Electrons at fillings 2/11, 1/3 and 1/2 of graphene's N = 3 Landau level, with softened Coulomb repulsion

Spin-polarized electrons on the infinite plane are confined to graphene's N = 3 Landau level, with ν particles per flux quantum. Lengths are in magnetic lengths ℓ, and energies in e²/ℓ. The Coulomb law is softened over a length 0.6. The pair potential is v(r) = 1/√(r² + 0.36), with transform v̂(k) = 2π exp(−0.6k)/k. The level's form factor is F = 1 − (5/4)x + (1/4)x² − (1/96)x³, with x = k². We bound ε, the least interaction energy per particle less the uniform mean field, in this projected model.

Bounds are rounded outwards: lower ones and their terms down, and upper ones (the trial states' energies) up. Gaps and percentages come from the printed numbers.

The guiding centres Rⱼ have a structure factor s = ⟨|Σⱼ exp(ik·Rⱼ)|²⟩/N ≥ 0, averaged over angles and without the mean density's peak. Write x = k² and [f] = ∫s f exp(−x/2) dx. A particle has on average aₘ = 2ν − 2(−1)ᵐ + [Lₘ] ≥ 0 partners of relative angular momentum m, with Laguerre's Lₘ(x). The statistics make aₘ = 0 for even m. With U = (1 − (5/4)x + (1/4)x² − (1/96)x³)² v̂/(4π), ε = ε₀ + [U]/2, where ε₀ = −½∫U exp(−x/2) dx = −0.22249, rounded down. Since s ≥ 0, any W ≤ U has [W] ≤ [U]. A certificate is a W whose moment the constraints bound from below. Interval arithmetic proves each inequality for all x > 0.

Those are the pair constraints. For three-fermion operators O, ⟨O†O + OO†⟩ ≥ 0 gives matrix conditions on the same unknowns. T2 is for a pair with odd m and a hole with angular momentum j about it, up to some m + j. Its diagonal is aₘ/4 + [ψ] ≥ 1, where ψ = 2(i!/(i + l)!) xˡ Lᵢ⁽ˡ⁾(x)² exp(−x/2), i = min(m, j) and l = |m − j|. T1 is for three particles, up to some total angular momentum, and starts with 3a₁ + a₃ ≥ 16 − 16/(3ν).

ν = 2/11.
W = 0.022L₀ + 0.0053L₂ + 0.0082L₃ + 0.0116L₄ + 0.0111L₅ + 0.0063L₆ + 0.0024L₇ = 0.0669 − 0.1917x + 0.3554x²/2 − 0.3756x³/6 + 0.2456x⁴/24 − 0.0993x⁵/120 + 0.0231x⁶/720 − 0.0024x⁷/5040 ≤ U

x | 0.5 | 1 | 2 | 4.2 | 7 | 9.9 | 15
U | 0.08802 | 0.00003 | 0.05150 | 0.02670 | 0.03321 | 0.2195 | 0.1413
W | 0.00826 | −0.00026 | 0.03275 | 0.02644 | 0.00535 | 0.2187 | −0.3338

So [W] = 0.047 − 0.1338ν + 0.0082a₃ + 0.0111a₅ + 0.0024a₇, and ε ≥ −0.22249 + 0.01133 = −0.21116.

ν = 1/3. Use T2 for m = 3 and j = 2, with ψ = (2/3)x(3 − 3x + (1/2)x²)² exp(−x/2). The optimum with pair constraints alone violates it, with a₃/4 + [ψ] = 0.857.
W = 0.00778L₀ − 0.00007L₂ + 0.0063175L₃ + 0.00567L₄ + 0.0032L₅ + 0.00132L₆ + 0.00024L₇ + 0.01463ψ = 0.0244575 − 0.0670925x + 0.1097425x²/2 − 0.0957975x³/6 + 0.04987x⁴/24 − 0.01616x⁵/120 + 0.003x⁶/720 − 0.00024x⁷/5040 + 0.01463ψ ≤ U

x | 0.5 | 1 | 2 | 5.1 | 7 | 9.6 | 15
U | 0.08802 | 0.00003 | 0.05150 | 0.00369 | 0.03321 | 0.2005 | 0.1413
W | 0.01279 | −0.00030 | 0.01840 | 0.00364 | 0.03091 | 0.2003 | 0.1370

So [W] = 0.024515 − 0.048915ν + 0.00266a₃ + 0.0032a₅ + 0.00024a₇ + 0.01463(a₃/4 + [ψ] − 1), and ε ≥ −0.22249 + 0.00410 = −0.21839.

ν = 1/2. Use T2 for m = 3 and j = 2, with ψ = (2/3)x(3 − 3x + (1/2)x²)² exp(−x/2). The optimum with pair constraints alone violates it, with a₃/4 + [ψ] = 0.829.
W = 0.0018L₀ − 0.00235L₂ + 0.00407L₃ + 0.00282L₄ + 0.001L₅ + 0.00017L₆ + 0.00001L₇ + 0.01628ψ = 0.00752 − 0.02488x + 0.03954x²/2 − 0.0291x³/6 + 0.01072x⁴/24 − 0.00223x⁵/120 + 0.00024x⁶/720 − 0.00001x⁷/5040 + 0.01628ψ ≤ U

x | 0.5 | 1 | 2 | 4 | 7 | 10 | 16.1
U | 0.08802 | 0.00003 | 0.05150 | 0.03347 | 0.03321 | 0.2254 | 0.05459
W | 0.01060 | −0.00037 | 0.01260 | 0.01645 | 0.03317 | 0.1944 | 0.04531

So [W] = 0.011 − 0.01504ν + 0.001a₅ + 0.00001a₇ + 0.01628(a₃/4 + [ψ] − 1), and ε ≥ −0.22249 + 0.00174 = −0.22075.

Upper bounds come from Hartree–Fock states. Uniform occupation gives νε₀, and each density wave adds its direct energy less its exchange.

State | ν = 2/11 | ν = 1/3 | ν = 1/2
uniform occupation | −0.0404 | −0.0741 | −0.1112
stripes | −0.1747 (period 6.7) | −0.1940 (period 6.6) | −0.2035 (period 6.6)
triangular Wigner crystal | −0.1904 | −0.1844 | −0.1954
triangular crystal of 2-particle bubbles | −0.1855 | −0.1981 | −0.1953
triangular crystal of 3-particle bubbles | −0.1467 | −0.2002 | −0.2021
triangular crystal of 4-particle bubbles | −0.0964 | −0.1871 | −0.2037
triangular crystal of 5-particle bubbles | – | −0.1659 | −0.2001

Optimized lower bounds follow, first from the pair constraints up to a given m, and last with one group of them left out.

Constraints | ν = 2/11 | ν = 1/3 | ν = 1/2 | Time
s ≥ 0 alone | −0.2225 | −0.2225 | −0.2225 | –
m ≤ 1 | −0.2225 | −0.2225 | −0.2225 | 0.1 s
m ≤ 3 | −0.2225 | −0.2225 | −0.2225 | 0.1 s
m ≤ 5 | −0.2200 | −0.2215 | −0.2223 | 0.08 s
m ≤ 7 | −0.2108 | −0.2192 | −0.2219 | 0.1 s
m ≤ 11 | −0.2084 | −0.2191 | −0.2215 | 0.1 s
m ≤ 15 | −0.2083 | −0.2191 | −0.2215 | 0.2 s
m ≤ 19 | −0.2083 | −0.2191 | −0.2215 | 0.3 s
pairs and T1 to 15 | −0.2083 | −0.2191 | −0.2170 | 0.3 s
pairs and T2 to 4 | −0.2083 | −0.2180 | −0.2214 | 0.1 s
pairs and T2 to 10 | −0.2080 | −0.2145 | −0.2166 | 0.4 s
pairs and T1 to 15 and T2 to 16 | −0.2075 | −0.2138 | −0.2159 | 1.8 s
m ≤ 19 without the statistics' zeros | −0.2083 | −0.2191 | −0.2218 | –
m ≤ 19 without aₘ ≥ 0 | −0.2225 | −0.2225 | −0.2225 | –

With gaps relative to the best trial state's gain over uniform occupation:
At ν = 2/11, −0.2075 ≤ ε ≤ −0.1904 (11%); T1 and T2 close 4.5% of the gap that pairs leave.
At ν = 1/3, −0.2138 ≤ ε ≤ −0.2002 (11%); T1 and T2 close 28% of the gap that pairs leave.
At ν = 1/2, −0.2159 ≤ ε ≤ −0.2037 (13%); T1 and T2 close 31% of the gap that pairs leave.

The first amplitudes at the relaxations' optima are uncertified, and 0 means under 0.0005.

m | 1 | 3 | 5 | 7
pseudopotential Vₘ | 0.326 | 0.283 | 0.247 | 0.207
ν = 2/11: aₘ with pair constraints | 0.23 | 0 | 0 | 0
with T1 and T2 | 0.28 | 0 | 0 | 0
in the best trial state | 0.01 | 0.09 | 0.46 | 1.09
ν = 1/3: aₘ with pair constraints | 1.62 | 0 | 0 | 0
with T1 and T2 | 1.39 | 0.33 | 0.11 | 1.31
in the best trial state | 1.51 | 0.60 | 0.45 | 0.94
ν = 1/2: aₘ with pair constraints | 2.18 | 1.38 | 0 | 2.48
with T1 and T2 | 2.02 | 1.24 | 1.10 | 2.18
in the best trial state | 1.92 | 1.53 | 1.59 | 1.75